A renormalized lower bound for the spin-1 XXZ chain with single-ion anisotropy and a field along z

Each site n ∈ ℤ has a spin Sₙ of length 1 (ħ = 1), and

H = Σₙ [SˣₙSˣₙ₊₁ + SʸₙSʸₙ₊₁ + 2 SᶻₙSᶻₙ₊₁ + (Sᶻₙ)² − 1.5 Sᶻₙ].

Bound the ground-state energy per site, e, by consistent marginals that a matrix-product tensor compresses.

Bounds are rounded outwards (lower ones down, upper ones up). Gaps come from the printed numbers.

Turning every second spin by π about z makes the summand −SˣₙSˣₙ₊₁ − SʸₙSʸₙ₊₁ + 2 SᶻₙSᶻₙ₊₁ + (Sᶻₙ)² − 1.5 Sᶻₙ, and all below is in that frame. Take the matrix-product state with A(+) = [[−5, 4], [−4, 2]], A(0) = [[6, 1], [−1, 2]] and A(−) = [[−3, −3], [3, 3]]. On the entries 11, 12, 22 of a symmetric M, its transfer map M → ΣAMAᵀ is [[70, −10, 26], [5, −33, 1], [26, −2, 17]], with leading eigenvalue 80.18. Contracting with the left and right fixed points [[0.709, −0.034], [−0.034, 0.291]] and [[0.709, 0.034], [0.034, 0.291]] (shown rounded) gives ⟨SˣₙSˣₙ₊₁⟩ = 0.6101, ⟨SʸₙSʸₙ₊₁⟩ = 0.3375, ⟨SᶻₙSᶻₙ₊₁⟩ = −0.3025, ⟨(Sᶻₙ)²⟩ = 0.5880 and ⟨Sᶻₙ⟩ = 0.1507, so e ≤ −1.190. Bond dimension χ = 48 gives e ≤ −1.266. The best product state found has −1.000, which puts the correlation energy at about 0.266. Gaps to −1.266, in brackets below, are fractions of that.

Minimizing the energy over density matrices of a window whose left and right marginals agree gives e ≥ −2.00001 on 2 sites (276%), −1.410 on 3 (54%), −1.368 on 4 (38%) and −1.303 on 5 (14%), the last in 1 s.

Beyond four sites, keep only ω = (1⊗W⊗1)ρ(1⊗W⊗1)ᵀ, of side 9χ², where W sends the inner spins to the product of their matrices: ++ → [[9, −12], [12, −12]], +0 → [[−34, 3], [−26, 0]], +− → [[27, 27], [18, 18]], 0+ → [[−34, 26], [−3, 0]], 00 → [[35, 8], [−8, 3]], 0− → [[−15, −15], [9, 9]], −+ → [[27, −18], [−27, 18]], −0 → [[−15, −9], [15, 9]], −− → [[0, 0], [0, 0]], and so on. If R and L multiply in one more spin's matrix on the right and on the left, the next length's ω′ ⪰ 0 has tr_right ω′ = (1⊗R)ω(1⊗R)ᵀ and tr_left ω′ = (L⊗1)ω(L⊗1)ᵀ. The state is also averaged over the rotation by π about z, which the four-site ρ must respect. The true state meets all these conditions whatever the tensor, so each entry below is a lower bound on e. A column ends when it stalls, closes the gap or grows costly.

sites | side of ρ | the tensor above | a χ = 3 tensor with energy −1.238
6 | 729 | −1.308 (16%), 0.1 s | −1.301 (13%), 1 s
8 | 6561 | −1.304 (14%), 0.2 s | −1.294 (11%), 3 s
12 | 3¹² | −1.303 (14%), 0.4 s | −1.291 (9.4%), 8 s
16 | 3¹⁶ | −1.303 (14%), 0.7 s | −1.291 (9.4%), 11 s

Compression leaves a gap of 0.025 at best in this table, 1.5 times smaller than the 0.037 of five full sites. A random χ = 2 tensor gives −1.340 (28%) on 12 sites. Altogether −1.291 ≤ e ≤ −1.266. The lower bound comes from the table's entry for 16 sites and χ = 3, and the upper from the state with χ = 48, by separate certificates that are not printed.

uncertified mean, in the turned frame | optimum on 16 sites, χ = 3 | a trial state of large χ
SˣₙSˣₙ₊₁ | 0.4404 | 0.4311
SʸₙSʸₙ₊₁ | 0.4359 | 0.4177
SᶻₙSᶻₙ₊₁ | −0.4638 | −0.4717
(Sᶻₙ)² | 0.6533 | 0.6626
Sᶻₙ | 0.0934 | 0.0930